Effective mass along ∇z from the ground state's density, in a hexagonal lattice with space group P3

In the infinite continuum, H = −∇² + (∇²√ρ)/√ρ has ground state √ρ, where

ρ = 1 + 0.25 C₁ + 0.15 C₂ + 0.2 C₃
C₁ = cos z
C₂ = sin(x − z) − sin(y + z) − sin(x − y + z)
C₃ = sin(2x − y) − sin(x − 2y) − sin(x + y)

The coordinates are the phases of the reciprocal basis vectors, in which ∇² = ∂x² + ∂x∂y + ∂y² + 0.5∂z². For small k along ∇z the lowest band is φ|k|². Bound φ = m/m*, which is also a mean-field condensate's superfluid fraction at this density.

Bounds are rounded outwards (lower ones down, upper ones up). Percentages come from the printed numbers.

For periodic u, the state √ρ exp(iκ(z + u)) has energy κ²J, where J = ⟨ρ|∇(z + u)|²⟩ is a mean over the cell. The best u is exact to order κ², so φ = min J/0.5. Subdividing the cell proves 0.19 ≤ ρ ≤ 1.81, so φ ≥ 0.19. By Cauchy–Schwarz, any conserved current also gives a lower bound. A uniform one gives φ ≥ 1/⟨1/ρ⟩ ≥ 0.84, and straight streamlines (Leggett) the mean of each line's harmonic mean, φ ≥ 0.92. At fixed z, ρ averages to 1 + 0.25 cos z, so the best u(z) gives the harmonic mean of that, φ ≤ 0.969.

Any u has a residual r = ∇·ρ∇(z + u), and correcting it would lower J by exactly ⟨r (−∇·ρ∇)⁻¹ r⟩. Replacing ρ there by its extremes puts the minimum between J − R/0.19 and J − R/1.81, where R = ⟨r (−∇²)⁻¹ r⟩. These eleven waves are needed, with −∇²f = tf:

wave | t | mean square
f₁ = sin z | 0.5 | 1/2
f₂ = cos(x − z) + cos(y + z) + cos(x − y + z) | 1.5 | 3/2
f₃ = cos x + cos y + cos(x − y) | 1 | 3/2
f₄ = sin 2z | 2 | 1/2
f₅ = sin(x + 2z) − sin(y − 2z) − sin(x − y − 2z) | 3 | 3/2
f₆ = cos(x − 2z) + cos(y + 2z) + cos(x − y + 2z) | 3 | 3/2
f₇ = cos(2x − y + z) + cos(x − 2y − z) + cos(x + y − z) | 3.5 | 3/2
f₈ = cos(2x − y − z) + cos(x − 2y + z) + cos(x + y + z) | 3.5 | 3/2
f₉ = sin(2x − 2z) − sin(2y + 2z) − sin(2x − 2y + 2z) | 6 | 3/2
f₁₀ = sin(3x − y − z) − sin(2x − 3y + z) − sin(x + 2y + z) | 7.5 | 3/2
f₁₁ = sin(3x − 2y + z) − sin(2x + y − z) − sin(x − 3y − z) | 7.5 | 3/2

∇z·∇C₁ = −0.5 f₁, ∇z·∇C₂ = −0.5 f₂ and ∇z·∇C₃ = 0. So u = 0 has r = −0.125 f₁ − 0.075 f₂ and R = 0.125²×(1/2)/0.5 + 0.075²×(3/2)/1.5 ≈ 0.02125, giving 0.776 ≤ φ ≤ 0.977, which gains nothing from below. Next vary u in f₁ and f₂.

−∇·(C₁∇f₁) = (1/2) f₄
−∇·(C₂∇f₁) = (1/2) f₆
−∇·(C₃∇f₁) = −(1/4) f₇ + (1/4) f₈
−∇·(C₁∇f₂) = (1/2) f₃ + f₆
−∇·(C₂∇f₂) = −(3/2) f₅ + (3/2) f₉
−∇·(C₃∇f₂) = (3/2) f₁₀ + (3/2) f₁₁

With coefficients c₁ and c₂, J = 0.5 + 0.125 c₁ + 0.225 c₂ + 0.25 c₁² + 2.25 c₂². Near its minimum, u = −0.25 f₁ − 0.05 f₂ has J ≈ 0.4788 and
r = 0.00625 f₃ + 0.03125 f₄ − 0.01125 f₅ + 0.03125 f₆ − 0.0125 f₇ + 0.0125 f₈ + 0.01125 f₉ + 0.015 f₁₀ + 0.015 f₁₁.
Then R ≈ 0.00111 (its largest parts being 44% from f₆, 22% from f₄ and 6.0% from f₇), so 0.945 ≤ φ ≤ 0.957. The best u has the symmetry of ∇z·∇ρ, and all such waves up to a cutoff give:

symmetrized waves in u | J/0.5 ≤ | φ ≥ | φ ≤ | width/(1 − φ) | time
8 with t ≤ 1.5 | 0.9574 | 0.9462 | 0.9563 | 22% | 0.7 ms
20 with t ≤ 3.5 | 0.9555 | 0.9530 | 0.9552 | 4.9% | 0.5 ms
56 with t ≤ 7.5 | 0.95500 | 0.95441 | 0.95494 | 1.2% | 0.8 ms
128 with t ≤ 13.5 | 0.95488 | 0.95475 | 0.95487 | 0.27% | 2 ms
292 with t ≤ 25 | 0.954850 | 0.954837 | 0.954849 | 0.027% | 5 ms
430 with t ≤ 31.5 | 0.9548477 | 0.9548428 | 0.9548472 | 0.0097% | 8 ms

So 1.0472879 ≤ m*/m ≤ 1.0472929. Second order in ρ − 1 gives 1 − 0.02125/0.5, which is provably too high, by about 5.9% of 1 − φ. Along ∇x, φ lies in [0.9528, 0.9552].

Changing the modulation gives:

ρ | second order | certified φ
1 + 0.125 C₁ + 0.075 C₂ + 0.1 C₃ | 0.9894 | [0.9892, 0.9893]
1 + 0.15 C₂ + 0.2 C₃ | 0.9888 | [0.9883, 0.9884]
1 + 0.25 C₁ + 0.2 C₃ | 0.9688 | [0.9679, 0.9680]
1 + 0.25 C₁ + 0.15 C₂ | 0.9575 | [0.9555, 0.9556]